A ground-state bootstrap for a spin-½ chain with XXZ, ZXX, ZZ and Z terms

Each site n ∈ ℤ has a spin ½, with Pauli matrices Xₙ, Yₙ, Zₙ, and

H = Σₙ [−XₙXₙ₊₁Zₙ₊₂ − ZₙXₙ₊₁Xₙ₊₂ + 0.5 (ZₙZₙ₊₁ + Zₙ)].

Without a trial state, bound ⟨XₙXₙ₊₁⟩ and the energy per site, e, in every translation-invariant ground state.

Bounds are rounded outwards (lower ones down, upper ones up). Widths and percentages come from the printed bounds.

A ground state is stationary and no local operator A can lower its energy, so ⟨[H, A]⟩ = 0 and ⟨A†[H, A]⟩ ≥ 0. Here

[H, Xₙ] = 2i(0.5Yₙ + 0.5Zₙ₋₁Yₙ + 0.5YₙZₙ₊₁ − Xₙ₋₂Xₙ₋₁Yₙ − YₙXₙ₊₁Xₙ₊₂),
[H, Yₙ] = 2i(−0.5Xₙ − 0.5Zₙ₋₁Xₙ − 0.5XₙZₙ₊₁ + Xₙ₋₂Xₙ₋₁Xₙ − Zₙ₋₂Xₙ₋₁Zₙ − Xₙ₋₁ZₙZₙ₊₁ − Zₙ₋₁ZₙXₙ₊₁ + XₙXₙ₊₁Xₙ₊₂ − ZₙXₙ₊₁Zₙ₊₂),
[H, Zₙ] = 2i(Zₙ₋₂Xₙ₋₁Yₙ + Xₙ₋₁YₙZₙ₊₁ + Zₙ₋₁YₙXₙ₊₁ + YₙXₙ₊₁Zₙ₊₂).

A semidefinite program over locally translation-invariant density matrices on four spins gives only ⟨XₙXₙ₊₁⟩ ≥ −1. Each line adds one equation, or the real part of one inequality, rescaled and with its strings translated to the origin. It was picked for its gain and brevity, from up to 12 violated ones tried at that step. Its value at the previous optimum and the program's new bound follow. Any last steps that gained almost nothing are left out.
- A = X₁Y₂: ⟨X₁X₂ − Y₁Y₂ + 2Z₁Z₂ − 2X₁X₃ + 2Z₁Z₃ + X₁X₂Z₃ − Z₁Y₂Y₃ − 2X₁X₂X₃X₄ + 2X₁X₂Y₃Y₄ + 2X₁Z₂X₃Z₄⟩ = 0 (was −5.00), and now ⟨XₙXₙ₊₁⟩ ≥ −0.712.
- A = X₁X₂ + Y₁Y₂ − Z₁Z₂: ⟨Z₁Z₂ − Z₁Z₃ − 3X₁X₂Z₃ − 2X₁Z₂X₃ − 3Z₁X₂X₃ + X₁X₂Z₄ − Z₁X₂X₄ − X₁X₃Z₄ + Z₁X₃X₄⟩ ≤ 0 (was 0.35), and now ⟨XₙXₙ₊₁⟩ ≥ −0.697.
- A = X₁ − iY₁ − X₁Z₂: ⟨3Z₁ − 8X₁X₂ + 4Z₁Z₂ − 2Z₁Z₃ − 14X₁X₂Z₃ − 4Y₁Y₂Z₃ − 10Z₁X₂X₃ − 4Z₁Y₂Y₃ − 2Z₁Z₂Z₃ + 4X₁X₂Z₄ + 4X₁X₂Z₃Z₄⟩ ≤ 0 (was 0.85), and now ⟨XₙXₙ₊₁⟩ ≥ −0.695.

Starting afresh from ⟨XₙXₙ₊₁⟩ ≤ 1:
- A = X₁Y₂: ⟨X₁X₂ − Y₁Y₂ + 2Z₁Z₂ − 2X₁X₃ + 2Z₁Z₃ + X₁X₂Z₃ − Z₁Y₂Y₃ − 2X₁X₂X₃X₄ + 2X₁X₂Y₃Y₄ + 2X₁Z₂X₃Z₄⟩ = 0 (was −3.00), and now ⟨XₙXₙ₊₁⟩ ≤ 0.834.
- A = X₁ + 2X₂ − 2iY₁Z₂: ⟨13Z₁ + 8X₁X₂ − 4Y₁Y₂ + 18Z₁Z₂ + 4Z₁Z₃ − 34X₁X₂Z₃ + 16X₁Z₂X₃ − 18Z₁X₂X₃ − 8X₁X₂Z₄⟩ ≤ −4 (was 5.59), and now ⟨XₙXₙ₊₁⟩ ≤ 0.785.

Starting afresh from e ≤ 1.802:
- A = 2Y₂ + iZ₁X₂: ⟨9Z₁ + 10Z₁Z₂ + 4Z₁Z₃ − 26X₁X₂Z₃ + 8Y₁Y₂Z₃ − 30Z₁X₂X₃ + 8Z₁Y₂Y₃ − 8Z₁X₃X₄⟩ ≤ −4 (was 61.99), and now e ≤ 0.400.
- A = Y₂ − iZ₁X₂ − Z₁Y₂: ⟨3Z₁ + 4Z₁Z₂ − 2Z₁Z₃ − 10X₁X₂Z₃ − 4Y₁Y₂Z₃ − 18Z₁X₂X₃ − 4Z₁Y₂Y₃ − 2Z₁Z₂Z₃ + 4Z₁X₃X₄ + 4Z₁Z₂X₃X₄⟩ ≤ 0 (was 11.71), and now e ≤ 0.306.
- A = 3X₁ − iY₁Z₂: ⟨8Z₁ + 10Z₁Z₂ + 3Z₁Z₃ − 12X₁X₂Z₃ − 10Z₁X₂X₃ − 6X₁X₂Z₄⟩ ≤ −3 (was 9.93), and now e ≤ 0.090.

The state may be averaged over complex conjugation and over the Pauli strings that commute with H, which settles many equations. With the remaining ones that fit the window (for single strings A within it), and the inequalities of all A on k adjacent spins, the bounds are as follows. Widths are those of e, relative to the estimate |e| ≈ 1.25968 from the trial state below.

spins | k | equations | ⟨XₙXₙ₊₁⟩ | e | width / |e| | time
3 | 1 | 0 | −0.861 to 0.931 | −2.099 to 0.085 | 173% | 0.06 s
4 | 2 | 2 | −0.637 to 0.677 | −1.562 to −0.184 | 109% | 0.1 s
5 | 3 | 10 | −0.550 to 0.528 | −1.359 to −0.559 | 64% | 0.6 s
6 | 3 | 46 | −0.523 to 0.467 | −1.359 to −0.581 | 62% | 7 s

A matrix-product state of bond dimension 32 has ⟨XₙXₙ₊₁⟩ = −0.3413 and proves e ≤ −1.25968. On six spins:

conditions | ⟨XₙXₙ₊₁⟩
equations only | −0.576 to 0.579
equations, k = 1 | −0.576 to 0.575
equations, k = 2 | −0.571 to 0.545
equations, k = 3 | −0.523 to 0.467
e ≤ −1.25968 only | −0.579 to −0.022
equations, k = 3, e ≤ −1.25968 | −0.441 to −0.123

The interval from commutators, of width 0.990, is 1.8 times wider than the one from the trial energy, of width 0.557. On six spins positivity alone gives e ≥ −1.359, and commutators add nothing to these digits. Without a trial state, the best bounds are −0.523 ≤ ⟨XₙXₙ₊₁⟩ ≤ 0.467 and −1.359 ≤ e ≤ −0.581. They come from the first table's row for six spins. The programs' certificates are not printed.